Ising model on the triangular lattice, with J₁, W and h

The infinite triangular lattice consists of the integer points (x, y), with metric R² = x² + xy + y². Each site has a spin σ = ±1, and H = Σ J σᵢσⱼ + Σ W σᵢσⱼσₖ − Σ h σᵢ, counting each pair once, with couplings labelled by symmetry class. W acts on every image of the triangle (0,0), (1,0), (1,1) (6 per site).

class | R² | example | pairs per site
1 | 1 | (0,0) to (1,0) | 3

Bound the ground-state energy per site, E₀, for (J₁, W, h) = (5, 1, 7), (3, −1, 1) and (3, 1, 1).

With spatial averages M = ⟨σ⟩, C = ⟨σᵢσⱼ⟩ and T = ⟨σᵢσⱼσₖ⟩, the energy per site is E = 3J₁C₁ + 6WT − hM. An inequality that holds in every state of a small cluster can be averaged over all the cluster's symmetry images. That makes it a linear constraint on these moments in any configuration, periodic or not. Below, a, b, c, … are the values on a cluster's sites, in order, and brackets give the classes of their pairs. Each step adds a constraint that the last optimum violates, and minimizes E again. The steps were picked from a wider search, with the final certificate known.

For (5, 1, 7), E = −7M + 15C₁ + 6T. Term by term, E ≥ −28 at the moments (M, C₁, T) = (1, −1, −1).
On the pair a (0,0), b (1,0) [in class 1], L₁ = ⟨(1−a)(1−b)⟩ = 1 − 2M + C₁ ≥ 0. It was −2 at the last optimum; now linear programming gives E ≥ −21 at (0, −1, −1).
On the equilateral triangle a (0,0), b (1,0), c (0,1) [all pairs in class 1], ⟨(a+b+c)²⟩ = 3 + 6C₁ ≥ 1, as the sum is odd, so L₂ = 1 + 3C₁ ≥ 0. It was −2; now E ≥ −40/3 at (1/3, −1/3, −1).
On the rhombus a (0,0), b (1,0), c (0,1), d (1,1), add these lines, whose means follow the arrows:
  −(b + c) → −2M
  2bc + ab + ac + bd + cd → 6C₁
  abd + acd → 2T
Over 2⁴ states the least sum is −2, so L₃ = 1 − M + 3C₁ + T ≥ 0. It was −4/3; now E ≥ −36/5 at (3/5, 1/5, −1).
On (0,0), (1,0), (1,1), add:
  −(a + c) → −2M
  −(ab + bc) → −2C₁
  2abc → 2T
Over 2³ states the least sum is −2, so L₄ = 1 − M − C₁ + T ≥ 0. It was −4/5; now E ≥ −13/2 at (1/2, 0, −1/2).
The certificate is E + 13/2 = (1/2)L₁ + (41/8)L₃ + (7/8)L₄, in which no term is negative. From above, a search of periodic cells suggests σ = −1 only at (0,0), with periods (2,0), (0,2) (4-site 2×2 cell). Per cell 6 of 12 pairs are antiparallel, which matches the optimum, so E₀ = −13/2.
Relative to the ordering energy (a uniformly random configuration’s energy minus this one’s), 13/2, the gap went 331%, 223%, 105%, 11%, 0, and dropping one constraint reopens it to 7.7% (L₁), 105% (L₃) or 11% (L₄). For general couplings the multipliers are (h − 6W)/2 on L₁, (6J₁ + 18W − h)/8 on L₃ and (30W + h − 6J₁)/8 on L₄. Varying h alone, the proof holds for 6 ≤ h ≤ 48. Above 48 the structure is beaten by σ = +1 everywhere, with moments (1, 1, 1).

For (3, −1, 1), E = −M + 9C₁ − 6T. With L₁ to L₄, E ≥ −28/3 at (1/3, −1/3, 1).
On the sites of L₄, add:
  −(a + c) → −2M
  ab + bc → 2C₁
  −2abc → −2T
Over 2³ states the least sum is −2, so L₅ = 1 − M + C₁ − T ≥ 0. It was −2/3; now E ≥ −26/3 at (−1/3, −1/3, 1).
On the sites of L₃, add:
  bc → C₁
  −(abd + acd) → −2T
Over 2⁴ states the least sum is −1, so L₆ = 1 + C₁ − 2T ≥ 0. It was −4/3; now E ≥ −16/3 at (1/3, −1/3, 1/3).
The certificate is E + 16/3 = (1/2)L₁ + (11/6)L₂ + 3L₆. Take σ = −1 only where x − y ≡ 0 mod 3 (3-site √3×√3 cell). Per cell 6 of 9 pairs are antiparallel, which matches the optimum, so E₀ = −16/3.
Relative to the ordering energy, 16/3, the gap went 75%, 63%, 0, and dropping one constraint reopens it to 18% (L₂) or 63% (L₆). Dropping just L₁ costs nothing. As M = 1/3 − (1/2)L₁ + (1/6)L₂, any configuration within ε of E₀ has 1/3 − ε ≤ M ≤ 1/3 + (1/11)ε.

For (3, 1, 1), E = −M + 9C₁ + 6T. With L₁ to L₆, E ≥ −8 at (−1, −1/3, −1).
On the sites of L₃, add:
  bc → C₁
  abd + acd → 2T
Over 2⁴ states the least sum is −1, so L₇ = 1 + C₁ + 2T ≥ 0. It was −4/3; now E ≥ −14/3 at (−1/3, −1/3, −1/3).
The certificate is E + 14/3 = (7/6)L₂ + L₃ + (5/2)L₇. Take σ = +1 only where x − y ≡ 0 mod 3 (3-site √3×√3 cell). Per cell 6 of 9 pairs are antiparallel, which matches the optimum, so E₀ = −14/3.
Relative to the ordering energy, 14/3, the gap went 71%, 0, and dropping one constraint reopens it to 20% (L₂), 14% (L₃) or 71% (L₇). The simpler choice of σ = −1 everywhere has moments (−1, 1, −1), so the certificate's nonzero terms are L₂ = 4 and L₃ = 4, and it lies (7/6)·4 + 4 = 26/3 above the lower bound.

The searches whose results were kept took 0.5 s.